The saturation field of the Hubbard model on a chain with four-rings, hexagons and five sites per cell

Spin-½ electrons move on an infinite one-dimensional lattice with sites A, B, C, D and E in each cell. Each cell's bonds, with the far end's cell offset in brackets, are of three types:
  α: A–B, C–E, C–B(1), E–A(1)
  β: A–C
  γ: A–D, D–C(1)
Coordination numbers are 4 for A and C, and 2 for B, D and E.

  H = −Σ_bonds t T_ij + Σ_sites (U/2) q_i²,

with T_ij = Σ_σ (c†_iσ c_jσ + h.c.) and q_i = n_i − 1. Here t = 1 and U = 2. There is n = 1 electron per site. A field adds −ω times the total Sᶻ. What is the least ω = ω_c at which the state with all spins up is a ground state?

Bounds are rounded outwards (lower ones down, upper ones up), and Lanczos's values of Δ up. Percentages come from the printed bounds.

A lower bound on ω_c. The polarized state cannot hop, and is an eigenstate of H with energy 0 per site. If one flipped spin changes H by Δ, a dilute gas of them wins for ω < −Δ. Apply 2 S⁻_A − S⁻_B − 2 S⁻_C − S⁻_D + S⁻_E, summed over the cells R with phase exp(ikR) at k = π. Lanczos's recursion from this state has the diagonal elements 0, 2, 2794/1399, ≈2.0049, ≈1.9587 and squared couplings 140/11, 4197/385, ≈9.8477, ≈9.1580. Numbers marked ≈ are rounded from exact fractions, which the later steps use. Two vectors give Δ = 1 − √(1 + 140/11) ≤ −2.7050, and further ones −3.5501, −3.8775 and −4.0185.
A larger basis has every configuration, up to translation, that H reaches in a few steps from a flip within one site. With 149 of them, the lowest Δ is about −3.328 at k = 0, −3.381 at π/6, −3.592 at π/3, −3.810 at π/2, −3.978 at 2π/3, −4.082 at 5π/6 and −4.118 at π. At k = π the proved bounds are:
steps | configurations | ω_c is at least
1 | 19 | 2.7073
2 | 45 | 3.5612
3 | 75 | 3.9222
4 | 101 | 4.0381
6 | 149 | 4.1176
9 | 225 | 4.1416
12 | 301 | 4.1459
The flip can also fall apart. A hole at k = π changes H by at most −2.0000, and a distant down electron at k = 0 by at most −2.0000, so ω_c ≥ 4, which is no better.

An upper bound. Spread the terms of one cell of H − ωSᶻ over equivalent places in a cluster operator h, or in several (I, II, …). The whole is then a positive sum of symmetric copies of these, so if all spins up is lowest in each, it is an exact ground state. The table has the least ω for which this was proved, with each type of term's total shared equally and with the shares optimized. In equal sharing, each of several clusters counts once for every symmetric copy that it has per cell. The equivalent sites are A ~ C and B ~ E. Sites are named by position, so B1 is site B of cell 1.
row | sites | bonds | equal weights | optimized | excess over 4.1459 | seconds
(a) | A0 C0; A0 B0; A0 D0 | 1β; 1α; 1γ | 7.063 | 5.017 | 21% | 0.1
(b) | A0 C0 D0; C0 E0 B1 | 1β 1γ; 2α | 5.823 | 4.817 | 16% | 0.1
(c) | A0 B0 D0; A0 C0 D0 | 1α 1γ; 1β 1γ | 5.432 | 4.832 | 17% | 0.1
(d) | A0 C0 D0 E0 | 1α 1β 1γ | 5.104 | 4.721 | 14% | <0.1
(e) | A0 B0 C0 D0 | 1α 1β 1γ | 6.072 | 4.655 | 12% | <0.1
(f) | A0 C0 D0 E0 B1 | 2α 1β 1γ | 4.946 | 4.622 | 11% | 0.1
(g) | D0 A1 C1 E1 B2 | 2α 1β 1γ | 5.955 | 4.576 | 10% | 0.1
(h) | A0 C0 D0 E0 A1 B1 | 4α 1β 1γ | 4.983 | 4.498 | 8.5% | 0.5
(i) | C0 E0 A1 B1 C1 D1 | 4α 1β 1γ | 5.716 | 4.469 | 7.8% | 0.5
(j) | A0 C0 D0 E0 A1 B1 C1 | 4α 2β 2γ | 4.718 | 4.418 | 6.6% | 1
(k) | A0 D0 A1 C1 E1 A2 B2 | 4α 1β 2γ | 5.636 | 4.398 | 6.1% | 2

Row (a), with sites numbered from 1 as listed, has bonds β 12 in I, α 12 in II and γ 12 in III. At ω = 5.02, take
  h on I = −T_12 + 1.935(q_1² + q_2²)/2 − 2.51(Sᶻ_1 + Sᶻ_2)/2.
  h on II = −4 T_12 + 0.043 q_1² + 2 q_2² − 5.02 Sᶻ_1 − 10.04 Sᶻ_2.
  h on III = −2 T_12 + 0.022 q_1² + q_2² − 2.51 Sᶻ_1 − 5.02 Sᶻ_2.
All spins up has −1.255, −7.53 and −3.765. With Sᶻ lower by ½, 1, 3/2, … the lowest levels exceed that by about 0.60, 0.0008, 1.85, 2.51 on I; 0.21, 0.004, 8.31, 15.06 on II; 0.10, 0.002, 4.15, 7.53 on III. So ω_c ≤ 5.02. The table's 5.017 has a separate certificate, not shown, with less rounded coefficients.

Row (b) has bonds β 12, γ 13 in I and α 12 13 in II. At ω = 4.82, take
  h on I = −T_12 − 2 T_13 + 1.812 q_1² − 0.093 q_2² + q_3² − 3.332 Sᶻ_1 − 1.439 Sᶻ_2 − 4.82 Sᶻ_3.
  h on II = −4(T_12 + T_13)/2 + 0.281 q_1² + 2(q_2² + q_3²)/2 − 4.869 Sᶻ_1 − 9.64(Sᶻ_2 + Sᶻ_3)/2.
All spins up has −4.7955 and −7.2545. The levels exceed that by about 0.15, 0.002, 1.23, 2.35, 6.65, 9.59 on I; 0.21, 0.003, 2.91, 4.82, 9.87, 14.51 on II. So ω_c ≤ 4.82. The table's 4.817 has a separate certificate.

Row (h) has bonds α 24 26 45 56, β 12, γ 13. At ω = 4.5, take
  h = −3.133(T_24 + T_26)/2 − 0.867(T_45 + T_56)/2 − T_12 − 2 T_13 + 0.661 q_1² + 1.418 q_2² − 0.079 q_5² + 2(q_4² + q_6²)/2 + q_3² − 3.708 Sᶻ_1 − 4.427 Sᶻ_2 − 0.865 Sᶻ_5 − 9(Sᶻ_4 + Sᶻ_6)/2 − 4.5 Sᶻ_3.
All spins up has −11.25. The levels exceed that by about 0.08, 0.002, 0.31, 0.63, 1.82, 2.65, 5.43, 7.17, 11.01, 14.21, 18.71, 22.50. So ω_c ≤ 4.5. The table's 4.498 has a separate certificate.

Row (i) has bonds α 12 14 23 34, β 35, γ 36. At ω = 4.47, take
  h = −0.825(T_12 + T_14)/2 − 3.175(T_23 + T_34)/2 − T_35 − 2 T_36 − 0.062 q_1² + 1.759 q_3² + 0.303 q_5² + 2(q_2² + q_4²)/2 + q_6² − 0.823 Sᶻ_1 − 6.687 Sᶻ_3 − 1.43 Sᶻ_5 − 8.94(Sᶻ_2 + Sᶻ_4)/2 − 4.47 Sᶻ_6.
All spins up has −11.175. The levels exceed that by about 0.08, 0.001, 0.37, 0.77, 2.04, 2.96, 5.70, 7.35, 10.10, 11.75, 17.78, 22.35. So ω_c ≤ 4.47. The table's 4.469 has a separate certificate.

Row (k) is best, and equal weights reach only 4.718. Result: 4.1459 ≤ ω_c ≤ 4.398. So no larger complex can lie more than 0.2521 per flip below the best of the trial states. The upper bound comes from row (k), by a separate certificate that is not shown.